Which solvable potential comes closest to a harmonic trap with a Gaussian plug?

In the continuum in three dimensions, H = −½∇² + V(r) (ħ = 1, unit mass), with V(r) = r²/2 + e^(−0.5r²). With n radial nodes, bound the levels (n = 1, ℓ = 2), (n = 3, ℓ = 0), (n = 0, ℓ = 6) and (n = 2, ℓ = 3) by pointwise comparison with solvable potentials. Errors, in brackets, are relative to the kinetic energy.

Bounds are rounded outwards (lower ones down, upper ones up). Errors and the gap come from the printed numbers.

Let U be V plus the centrifugal term. If U − W ≥ c everywhere, min–max puts each level above c plus W's level, and U − W ≤ c puts it below. Each c is proved in interval arithmetic, for rounded parameters. Only some of the forms tried are listed. On each side the last is the best, leaving aside any that barely improves on a simpler one. Errors are measured from the middle of the node count's interval.

For n = 1, ℓ = 2, U = r²/2 + e^(−0.5r²) + 3/r², and a validated node count gives 5.6981 < E < 5.6982, with a kinetic energy near 2.66.
- The oscillator form, W = ½[s(s − 1)/r² + b²r²], has the level ½[b(4n + 2s + 1)]. With s = 3 and b = 0.969: W = 3/r² + 0.4694805r² and U − W ≥ 0.231, tightest at r ≈ 2.4. Adding ½[0.969·11] ≈ 5.330 gives E ≥ 5.56 (5.2%).
- The Morse form, W = ½[α²b²(e^(−2α(r − s)) − 2e^(−α(r − s)))], has the level ½[−α²(b − n − ½)²] if b > n + ½, on the whole line, which only lowers it. With α = 0.43, s = 1.7 and b = 11.6: W = 12.440072[e^(−0.86(r − 1.7)) − 2e^(−0.43(r − 1.7))] and U − W ≥ 14.992, tightest at r ≈ 1.1 and 2.9. Adding ½[−(0.43·10.1)²] ≈ −9.431 gives E ≥ 5.56 (5.2%).
- From below, the search found no gain from moving s away from 3 in the oscillator form.
- Oscillator, with s = 3 and b = 1: W = 3/r² + 0.5r² and U − W ≤ 1, tightest at r = 0. Adding ½[1·11] ≈ 5.500 gives E ≤ 6.50 (30%).
- Pseudoharmonic, with s = 3.34 and b = 1.01: W = 3.9078/r² + 0.51005r² and U − W ≤ −0.101, tightest at r ≈ 1.5. Adding ½[1.01·11.68] ≈ 5.8984 gives E ≤ 5.798 (3.8%).
The gap is 8.9%. This is how far the two best curves lie from U:
r | 0.78 | 1.2 | 2.5 | 3.1 | 3.6
probability inside r | 2% | 16% | 51% | 86% | 98%
Morse, below | 0.491 | 0.022 | 0.043 | 0.029 | 0.284
pseudoharmonic, above | 0.660 | 0.057 | 0.063 | 0.082 | 0.098

For n = 3, ℓ = 0, U = r²/2 + e^(−0.5r²), and a validated node count gives 7.715 < E < 7.716, with a kinetic energy near 3.69.
- Morse, with α = 0.47, s = 0.718 and b = 10.8: W = 12.882888[e^(−0.94(r − 0.718)) − 2e^(−0.47(r − 0.718))] and U − W ≥ 11.801, tightest at r ≈ 0 and 2.9. Adding ½[−(0.47·7.3)²] ≈ −5.886 gives E ≥ 5.91 (49%).
- Oscillator, with s = 1 and b = 0.989: W = 0.4890605r² and U − W ≥ 0.105, tightest at r ≈ 2.8. Adding ½[0.989·15] ≈ 7.418 gives E ≥ 7.52 (5.3%).
- Oscillator, with s = 1 and b = 1: W = 0.5r² and U − W ≤ 1, tightest at r = 0. Adding ½[1·15] ≈ 7.500 gives E ≤ 8.50 (21%).
- Pseudoharmonic, with s = 1.35 and b = 1: W = 0.23625/r² + 0.5r² and U − W ≤ 0.376, tightest at r ≈ 0.92. Adding ½[1·15.7] ≈ 7.850 gives E ≤ 8.23 (14%).

For n = 0, ℓ = 6, U = r²/2 + e^(−0.5r²) + 21/r², and a validated node count gives 7.54658 < E < 7.54659, with a kinetic energy near 3.69.
- The Coulomb form, W = ½[s(s − 1)/r² − b/r], has the level ½[−b²/(2n + 2s)²]. With s = 7 and b = 36.7: W = 21/r² − 18.35/r and U − W ≥ 10.465, tightest at r ≈ 2.7. Adding ½[−(36.7/14)²] ≈ −3.436 gives E ≥ 7.02 (14%).
- Morse, with α = 0.38, s = 2.57 and b = 14.3: W = 14.764178[e^(−0.76(r − 2.57)) − 2e^(−0.38(r − 2.57))] and U − W ≥ 21.2711, tightest at r ≈ 3.1. Adding ½[−(0.38·13.8)²] ≈ −13.7498 gives E ≥ 7.521 (0.69%).
- Oscillator, with s = 7 and b = 0.989: W = 21/r² + 0.4890605r² and U − W ≥ 0.1055, tightest at r ≈ 2.8. Adding ½[0.989·15] ≈ 7.4175 gives E ≥ 7.523 (0.64%).
- Oscillator, with s = 7 and b = 1: W = 21/r² + 0.5r² and U − W ≤ 1, tightest at r = 0. Adding ½[1·15] ≈ 7.500 gives E ≤ 8.50 (26%).
- Pseudoharmonic, with s = 7.19 and b = 1.01: W = 22.25305/r² + 0.51005r² and U − W ≤ −0.21809, tightest at r ≈ 2.0. Adding ½[1.01·15.38] ≈ 7.76690 gives E ≤ 7.5489 (0.063%).

For n = 2, ℓ = 3, U = r²/2 + e^(−0.5r²) + 6/r², and a validated node count gives 8.6425 < E < 8.6426, with a kinetic energy near 4.18.
- Morse, with α = 0.38, s = 1.98 and b = 15.4: W = 17.122952[e^(−0.76(r − 1.98)) − 2e^(−0.38(r − 1.98))] and U − W ≥ 20.443, tightest at r ≈ 1.2 and 3.5. Adding ½[−(0.38·12.9)²] ≈ −12.015 gives E ≥ 8.42 (5.3%).
- Oscillator, with s = 4 and b = 0.993: W = 6/r² + 0.4930245r² and U − W ≥ 0.073, tightest at r ≈ 2.9. Adding ½[0.993·17] ≈ 8.441 gives E ≥ 8.51 (3.2%).
- Oscillator, with s = 4 and b = 1: W = 6/r² + 0.5r² and U − W ≤ 1, tightest at r = 0. Adding ½[1·17] ≈ 8.500 gives E ≤ 9.50 (21%).
- Pseudoharmonic, with s = 4.26 and b = 1.01: W = 6.9438/r² + 0.51005r² and U − W ≤ −0.116, tightest at r ≈ 1.6. Adding ½[1.01·17.52] ≈ 8.8476 gives E ≤ 8.732 (2.1%).

By these comparisons, the step from (n = 1, ℓ = 2) up to (n = 0, ℓ = 6) is between 1.72 and 1.99, which proves their order.